A Schur complement for Rydberg atoms with blockade on a graph of six sites and six bonds

The bonds ⟨ij⟩ are 1–2, 2–3, 2–4, 3–5, 4–5, 5–6. Each atom is 0 or 1 (excited, at energy δ), and bonded atoms are never both excited. Each allowed flip has amplitude −g. Enclose the lowest eigenvalue E₀ for
  (a) g = 3 on sites 1, 6 and 2 elsewhere; δ = −6 on sites 1, 6, −4 on sites 2, 5 and −2 elsewhere
  (b) g = 1; δ = −4

Bounds, including intermediate ones, are rounded outwards (lower ones down, upper ones up). Percentages come from the rounded numbers as printed.

(a) No off-diagonal element is positive, so by Perron–Frobenius some ground state is nonnegative and has every symmetry. Up to the site permutations (3 4) and (1 6)(2 5), the amplitudes (with their weights) are ψ₁ on 000000 (1), ψ₂ on 100000 (2), ψ₃ on 010000 (2), ψ₄ on 001000 (2), ψ₅ on 101000 (4), ψ₆ on 100010 (2), ψ₇ on 100001 (1), ψ₈ on 010010 (1), ψ₉ on 001100 (1), ψ₁₀ on 101100 (2), ψ₁₁ on 101001 (2), ψ₁₂ on 101101 (1). The weight w counts the configurations that share an amplitude. H is symmetric for the squared norm Σ wψ², and ⟨H⟩ = Σ wψ(Hψ)/Σ wψ². On the amplitudes, H acts as
  (Hψ)₁ = −6ψ₂ − 4ψ₃ − 4ψ₄
  (Hψ)₂ = −3ψ₁ − 6ψ₂ − 4ψ₅ − 2ψ₆ − 3ψ₇
  (Hψ)₃ = −2ψ₁ − 4ψ₃ − 3ψ₆ − 2ψ₈
  (Hψ)₄ = −2ψ₁ − 2ψ₄ − 6ψ₅ − 2ψ₉
  (Hψ)₅ = −2ψ₂ − 3ψ₄ − 8ψ₅ − 2ψ₁₀ − 3ψ₁₁
  (Hψ)₆ = −2ψ₂ − 3ψ₃ − 10ψ₆
  (Hψ)₇ = −6ψ₂ − 12ψ₇ − 4ψ₁₁
  (Hψ)₈ = −4ψ₃ − 8ψ₈
  (Hψ)₉ = −4ψ₄ − 4ψ₉ − 6ψ₁₀
  (Hψ)₁₀ = −4ψ₅ − 3ψ₉ − 10ψ₁₀ − 3ψ₁₂
  (Hψ)₁₁ = −6ψ₅ − 2ψ₇ − 14ψ₁₁ − 2ψ₁₂
  (Hψ)₁₂ = −6ψ₁₀ − 4ψ₁₁ − 16ψ₁₂

Single out ψ₁₂, which has the lowest diagonal entry. Call its index a, and write Hₐₖ for the coefficient of ψₖ in (Hψ)ₐ. The block Q of the other amplitudes has no positive off-diagonal element. So for any positive vector u, it exceeds the diagonal matrix of the ratios dₖ = (Qu)ₖ/uₖ by a sum of squares. Eliminating those amplitudes then proves H ≥ E, if E is below every dₖ and Σₖ HₐₖHₖₐ/(dₖ − E) ≤ Hₐₐ − E. With u = (2, 3, 1, 2, 4, 1, 6, 1, 3, 5, 8) the ratios are −15, −20, −13, −19, −39/2, −19, −61/3, −12, −50/3, −15, −37/2, and E = −21.57 passes:
  18/(−15 + 21.57) + 8/(−37/2 + 21.57) ≤ 5.3456 ≤ −16 + 21.57 = 5.57.

For an upper bound, ψ = (2, 4, 0, 3, 7, 1, 10, 0, 5, 11, 16, 26) has Hψ = (−36, −90, −7, −62, −143, −18, −208, 0, −98, −231, −338, −546) and ⟨H⟩ = (−72 − 720 − 372 − 4004 − 36 − 2080 − 490 − 5082 − 10816 − 14196)/(4 + 32 + 18 + 196 + 2 + 100 + 25 + 242 + 512 + 676) ≤ −20.9562. Second-order perturbation theory, Hₐₐ − Σₖ HₐₖHₖₐ/(Hₖₖ − Hₐₐ), gives −16 − 3 − 4 = −23, provably too low.

Hence −21.57 ≤ E₀ ≤ −20.9562, a gap of 12% of the trial energy's depth below the best unsymmetrized configuration (at −16). Numerically (uncertified) E₀ ≈ −20.9671, so the lower bound has 98% of the slack.

(b) Now
  (Hψ)₁ = −2ψ₂ − 2ψ₃ − 2ψ₄
  (Hψ)₂ = −ψ₁ − 4ψ₂ − 2ψ₅ − ψ₆ − ψ₇
  (Hψ)₃ = −ψ₁ − 4ψ₃ − ψ₆ − ψ₈
  (Hψ)₄ = −ψ₁ − 4ψ₄ − 2ψ₅ − ψ₉
  (Hψ)₅ = −ψ₂ − ψ₄ − 8ψ₅ − ψ₁₀ − ψ₁₁
  (Hψ)₆ = −ψ₂ − ψ₃ − 8ψ₆
  (Hψ)₇ = −2ψ₂ − 8ψ₇ − 2ψ₁₁
  (Hψ)₈ = −2ψ₃ − 8ψ₈
  (Hψ)₉ = −2ψ₄ − 8ψ₉ − 2ψ₁₀
  (Hψ)₁₀ = −2ψ₅ − ψ₉ − 12ψ₁₀ − ψ₁₂
  (Hψ)₁₁ = −2ψ₅ − ψ₇ − 12ψ₁₁ − ψ₁₂
  (Hψ)₁₂ = −2ψ₁₀ − 2ψ₁₁ − 16ψ₁₂

Single out ψ₁₂. With u = (1, …, 1) the ratios are −6, −9, −7, −8, −12, −10, −12, −10, −12, −15, −15, and E = −17.65 passes:
  2/(−15 + 17.65) + 2/(−15 + 17.65) ≤ 1.5095 ≤ −16 + 17.65 = 1.65.

With u = (1, 1, 1, 1, 1, 1, 1, 1, 1, 3, 3) the ratios are −6, −9, −7, −8, −16, −10, −16, −10, −16, −13, −13, and E = −17 passes:
  2/(−13 + 17) + 2/(−13 + 17) ≤ 1.0000 ≤ −16 + 17 = 1.

For an upper bound, ψ = (0, 0, 0, 0, 1, 0, 1, 0, 1, 4, 4, 17) has Hψ = (0, −3, 0, −3, −16, 0, −16, 0, −16, −68, −68, −288) and ⟨H⟩ = (−64 − 16 − 16 − 544 − 544 − 4896)/(4 + 1 + 1 + 32 + 32 + 289) = −6080/359 ≤ −16.9359. Second-order perturbation theory gives −16 − 1/2 − 1/2 = −17, within the bounds.

Hence −17 ≤ E₀ ≤ −16.9359, a gap of 6.8% of the trial energy's depth below the best unsymmetrized configuration (at −16). Numerically E₀ ≈ −16.9443, so the lower bound has 87% of the slack.